The Neumann gap of a polyomino of 16 squares

· · · A B · · ·
· C · D E F G H
· I J K · · L ·
M N · O · · · ·
· · · P · · · ·

With ∂ψ/∂n = 0 on the boundary of these 16 unit squares, the continuum −∇² has λ₁ = 0. Bound λ₂. Where does the comparison with a graph lose?

Bounds are rounded outwards (lower ones down, upper ones up). Widths come from the printed bounds.

Let m be the mean of ψ on a square. Over adjacent pairs, Σ(m − m′)² ≤ ∫|∇ψ|², and the variance within the squares is at most ∫|∇ψ|²/π². Adding the variances between and within them gives 1/λ₂ ≤ 1/a + 1/π², where a is the gap of the squares' graph Laplacian.

Dropping BE leaves a tree. Join every pair of squares by its path. By Cauchy–Schwarz, 16/a is at most the largest total length of the paths through one link.

link | smaller side | sizes | each side's summed distances to it | total length
DK | ABDEFGHL | 8, 8 | 17, 16 | 8×8 + 8×17 + 8×16 = 328
DE | EFGHL | 5, 11 | 9, 27 | 5×11 + 11×9 + 5×27 = 289
JK | CIJMN | 5, 11 | 8, 28 | 5×11 + 11×8 + 5×28 = 283
EF | FGHL | 4, 12 | 5, 38 | 4×12 + 12×5 + 4×38 = 260
IJ | CIMN | 4, 12 | 4, 39 | 4×12 + 12×4 + 4×39 = 252
FG | GHL | 3, 13 | 2, 50 | 3×13 + 13×2 + 3×50 = 215
IN | MN | 2, 14 | 1, 52 | 2×14 + 14×1 + 2×52 = 146
AD | AB | 2, 14 | 1, 38 | 2×14 + 14×1 + 2×38 = 118
KO | OP | 2, 14 | 1, 38 | 2×14 + 14×1 + 2×38 = 118
MN | M | 1, 15 | 0, 66 | 15 + 66 = 81
GH | H | 1, 15 | 0, 64 | 15 + 64 = 79
GL | L | 1, 15 | 0, 64 | 15 + 64 = 79
CI | C | 1, 15 | 0, 54 | 15 + 54 = 69
AB | B | 1, 15 | 0, 52 | 15 + 52 = 67
OP | P | 1, 15 | 0, 52 | 15 + 52 = 67

So a ≥ 2/41 and λ₂ ≥ 0.0485. The full Laplacian has the diagonal (2, 2, 1, 3, 3, 2, 3, 1, 3, 2, 3, 1, 1, 2, 2, 1). With 0.0765 taken off it, the pivots are 1.92, 1.40, 0.924, 2.21, 1.36, 1.19, 2.08, 0.443, 1.84, 1.38, 1.14, −0.205, 0.924, 0.033, 1.09, 0.0051. Only L's is negative, so a > 0.0765 and λ₂ ≥ 0.0759. From above, try a bilinear ψ with these corner values:

  ·   ·   ·   5   6   7   ·   ·   ·
  · −16 −17   3   5  10  18  23  24
  · −17 −15  −5   1  11  20  23  24
−19 −18 −15  −8  −7   ·  23  22   ·
−19 −19 −18  −9  −9   ·   ·   ·   ·
  ·   ·   ·  −9  −9   ·   ·   ·   ·

Summed from A to P, ∫|∇ψ|² = (28 + 76 + 12 + 328 + 376 + 448 + 106 + 6 + 40 + 456 + 280 + 28 + 4 + 52 + 16 + 0)/6 = 376, ∫ψ² = (826 + 1798 + 9510 + 196 + 1822 + 8056 + 15928 + 19884 + 9526 + 4386 + 946 + 17434 + 12658 + 11050 + 2458 + 2916)/36 = 6633/2 and ∫ψ = −3/4. Without its mean, ψ gives λ₂ ≤ 0.114. On triangles of diameter h, Crouzeix–Raviart elements with Liu's correction, and conforming linear ones, give these lower and upper bounds:

h | edges | lower | upper | width/upper | time
1 | 112 | 0.086 | 0.116 | 26% | 6 ms
1/2 | 416 | 0.094 | 0.106 | 11% | 10 ms
1/4 | 1600 | 0.0973 | 0.1020 | 4.6% | 30 ms
1/8 | 6272 | 0.0987 | 0.1006 | 1.9% | 0.2 s (also bounding λ₃ to λ₆)

Test each step on an accurate normalized trial state, of energy 0.09960 (uncertified). Its Σ(m − m′)² is 0.0790, which is 79% of that energy. Its means carry 99.3% of the norm, and their Rayleigh quotient on the graph is 0.0796, against a ≈ 0.0765. The largest jumps in m are 0.12 at EF, 0.11 at DK, 0.11 at JK and 0.099 at FG.